Relaxation rate of a birth–death process with cooperatively repressed production

A count n = 0, 1, 2, … rises by one at rate b(n) = 4n²/(n² + 1) + 10/(n² + 1) (cooperative self-activation + cooperatively repressed production) and falls by one at rate d(n) = n (decay). Bound the generator's gap Δ, with no cut-off on n.

Bounds are rounded outwards (lower ones down, upper ones up), and the constant B in Hardy's inequality is rounded up. Percentages come from the printed bounds.

For any observable f, the differences f(n+1) − f(n) decay under a tridiagonal matrix whose row n is −d(n), a(n) = b(n) + d(n+1), −b(n+1). Constants drop out, so its lowest level is Δ. A positive trial vector with successive ratios v(n) gives Chen's Barta-type bound Δ ≥ inf κ(n), κ = a(n) − d(n)/v(n−1) − b(n+1)v(n).
With v = 1, κ = (n⁴ + 2n³ + 3n² + 14n + 8)/[(n² + 1)(n² + 2n + 2)], and runs 4, 2.8, 1.6, 106/85, 1.12, 1.07, …. Its infimum is the limit n → ∞, so Δ ≥ 1.
With v = 21/20, κ = (10n⁵ + 188n⁴ + 366n³ + 461n² + 2876n + 1533)/[210(n² + 1)(n² + 2n + 2)], and runs 3.65, 2.588, 1.465, 1.172, 1.101, 1.099, 1.122, 1.156, …. Its least value is at n = 5, so Δ ≥ 1.09.

From π(n+1)/π(n) = b(n)/d(n+1), the equilibrium π runs 0.0030, 0.030, 0.11, 0.18, 0.21, 0.19, 0.13, 0.078, 0.040, 0.018, 0.0074, 0.0027, …, with median 4. Hardy's inequality gives Δ ≥ 1/(4B), where B is the largest product of a tail's probability and the resistance Σ1/(πb) between it and the median. From the unrounded π, the largest on each side are 0.1401 × 2.980 for n ≤ 2 and 0.2776 × 2.359 for n ≥ 6. So Δ ≥ 1/(4 × 0.655) ≥ 0.381.

To force κ ≥ x, take p(n) = b(n+1)v(n) from the pivots p(n) = a(n) − x − b(n)d(n)/p(n−1):
n | b | d | a | p at x = 1.19, rounded down | at 1.21, up
0 | 10 | 0 | 11 | 9.81 | 9.79
1 | 7 | 1 | 9 | 7.09 | 7.08
2 | 5.2 | 2 | 8.2 | 5.54 | 5.53
3 | 4.6 | 3 | 8.6 | 4.91 | 4.9
4 | 74/17 | 4 | 159/17 | 4.61 | 4.59
5 | 55/13 | 5 | 133/13 | 4.45 | 4.42
6 | 154/37 | 6 | 413/37 | 4.36 | 4.31
7 | 4.12 | 7 | 12.12 | 4.31 | 4.22
8 | 266/65 | 8 | 851/65 | 4.3 | 4.13
9 | 167/41 | 9 | 577/41 | 4.35 | 3.99
10 | 410/101 | 10 | 1521/101 | 4.53 | 3.68
11 | 247/61 | 11 | 979/61 | 5.02 | 2.74
12 | 586/145 | 12 | 2471/145 | – | −1.86
As p(11) ≥ (6/5)b(12), continue with v = 6/5. Then κ(12 + j) − 1.19 ≥ (50j⁵ + 2803j⁴ + 62100j³ + 676657j² + 3606010j + 7461750)/[300(j² + 24j + 145)(j² + 26j + 170)] ≥ 0, so Δ ≥ 1.19. The pivot −1.86 shows that a finite block has a level at or below 1.21, so Δ ≤ 1.21.

The same two tests, with x optimized:
pivots kept | tail v | Δ ≥ | Δ ≤ | width over the best upper bound | seconds
3 | 21/20 | 1.09 | 4.81 | 310% | 0.2
5 | 11/10 | 1.106 | 2.50 | 116% | 0.2
8 | 21/20 | 1.1960 | 1.45 | 21% | 0.1
10 | 21/20 | 1.1973 | 1.263 | 5.5% | 0.1
13 | 21/20 | 1.19939 | 1.2039 | 0.38% | 0.1
15 | 51/50 | 1.19959 | 1.20005 | 0.038% | 0.1
18 | 51/50 | 1.19959 | 1.19961 | 0.0017% | 0.1

So 1.19959 ≤ Δ ≤ 1.19961, a width of 0.0017% of the upper bound. Hardy reaches 32% of that bound, and v = 21/20 reaches 91%. The test function n has ⟨b⟩/Var n ≈ 4.50/3.67, about 1.02 times that bound (uncertified).